The transverse-field Ising model on an open chain of 10, at Γ = 4

With Pauli matrices on 10 sites, H = C − Γ Σ Xᵢ and C = Σ J ZᵢZⱼ over 9 bonds:
J = 2 on 1–2, 2–3, 8–9, 9–10
J = 1 on 3–4, 4–5, 6–7, 7–8
J = −1 on 5–6
Bound the lowest energy E₀.

Bounds are rounded outwards (lower ones down, upper ones up), and the values g(b) are rounded down before they are summed. Errors come from the printed bounds.

C is least, −13, in 2 configurations, such as {2,4,7,9} down. So −13 − 10×4 = −53 ≤ E₀ ≤ −40, the energy with every X = 1. Give each site half of its bonds' energy, of size at most ½Σ|J|. Xᵢ anticommutes with that, so E₀ ≥ −6×√(4² + 1²) − 2×√(4² + 1.5²) − 2×√(4² + 2²) ≥ −42.227.

No off-diagonal element is positive, so E₀ ≥ min Hψ/ψ over configurations, for any ψ > 0 (Barta). Take ψ = r^(C/2) with r = 0.885. If flipping site i raises C by 2bᵢ, then Hψ/ψ = Σ g(bᵢ) with g(b) = −b/2 − 4×0.885ᵇ, which is at least −4.454 at b = 4, −4.273 at 3, −4.133 at 2, −4.04 at 1, −4 at 0, −4.02 at −1, −4.108 at −2, −4.271 at −3, −4.521 at −4. The worst configuration at each value of C:
C | configurations | down spins of the worst | Hψ/ψ
−13 | 2 | {2,4,7,9} | 2g(4) + 2g(3) + 6g(2) ≥ −42.252
−11 | 10 | {1,3,7,9} | 2g(4) + 2g(3) + 4g(2) + 2g(0) ≥ −41.986
−9 | 28 | {2,4,5,7,9} | 2g(4) + 2g(3) + 3g(2) + 2g(0) + g(−2) ≥ −41.961
−7 | 60 | {1,3,6,7,9} | 2g(4) + 2g(3) + 2g(2) + 2g(0) + 2g(−2) ≥ −41.936
−5 | 102 | {2,4,7} | g(4) + g(3) + 5g(2) + g(−1) + g(−2) + g(−4) ≥ −42.041
−3 | 142 | {1,3,5,6} | g(4) + g(3) + 4g(2) + g(0) + g(−2) + g(−3) + g(−4) ≥ −42.159
−1 | 168 | {2,4} | g(4) + g(3) + 3g(2) + g(0) + 2g(−2) + g(−3) + g(−4) ≥ −42.134
1 | 168 | {1,3,5} | g(4) + g(3) + 2g(2) + g(0) + 3g(−2) + g(−3) + g(−4) ≥ −42.109
3 | 142 | {2,4,5} | g(4) + g(3) + g(2) + g(0) + 4g(−2) + g(−3) + g(−4) ≥ −42.084
5 | 102 | {1,3,4,5} | g(4) + g(2) + g(1) + 5g(−2) + g(−3) + g(−4) ≥ −41.959
7 | 60 | {5,6} | 2g(2) + 2g(0) + 2g(−2) + 2g(−3) + 2g(−4) ≥ −42.066
9 | 28 | {1,2,3,4} | g(2) + 2g(0) + 3g(−2) + 2g(−3) + 2g(−4) ≥ −42.041
11 | 10 | {} | 2g(0) + 4g(−2) + 2g(−3) + 2g(−4) ≥ −42.016
13 | 2 | {1…5} | 6g(−2) + 2g(−3) + 2g(−4) ≥ −42.232
So Barta's bound is E₀ ≥ −42.252.

The eigenvector certifies −41.31650 ≤ E₀ ≤ −41.31649. It has mean X ≈ 0.97, and weight ≈ 0.0095 on the 2 minima of C. Optimized Barta and Rayleigh bounds, with sizes counted after symmetry, and errors from that upper end relative to the 1.31649 that it gains below −40:
  log ψ ∝ C (1 parameter): −42.242 (70%) and −41.306 (0.80%)
  a weight per bond (5 parameters): −42.190 (66%) and −41.306 (0.80%)
  + ZᵢZⱼ at distance 2 (9 parameters): −41.422 (8.0%) and −41.31634 (0.011%)
  + all ZᵢZⱼ (25 parameters, 0.1 s): −41.330 (1.0%) and −41.31649 (<0.01%)
  + any function of each bᵢ (25 parameters): −41.330 (1.0%) and −41.31649 (<0.01%)
Minimizing ⟨H⟩ subject only to ⟨O†O⟩ ≥ 0 needs no enumeration. It gives −41.338 (1.6%; 80 moments) with O spanned by 1 and single Paulis, −41.338 (1.6%; 132 moments) with bond ZZ too and −41.31651 (<0.01%; 616 moments, 0.2 s) with all bond strings.

The two simple lower bounds at other fields, each retuned:
Γ | anticommutation ≥ | r | Barta ≥ | E₀ ≤
0.25 | −13.26 | 0.453 | −13.38 | −13.13
1 | −16.57 | 0.672 | −16.73 | −15.23
3 | −32.90 | 0.8518 | −32.93 | −31.75
10 | −100.92 | 0.9514 | −100.93 | −100.52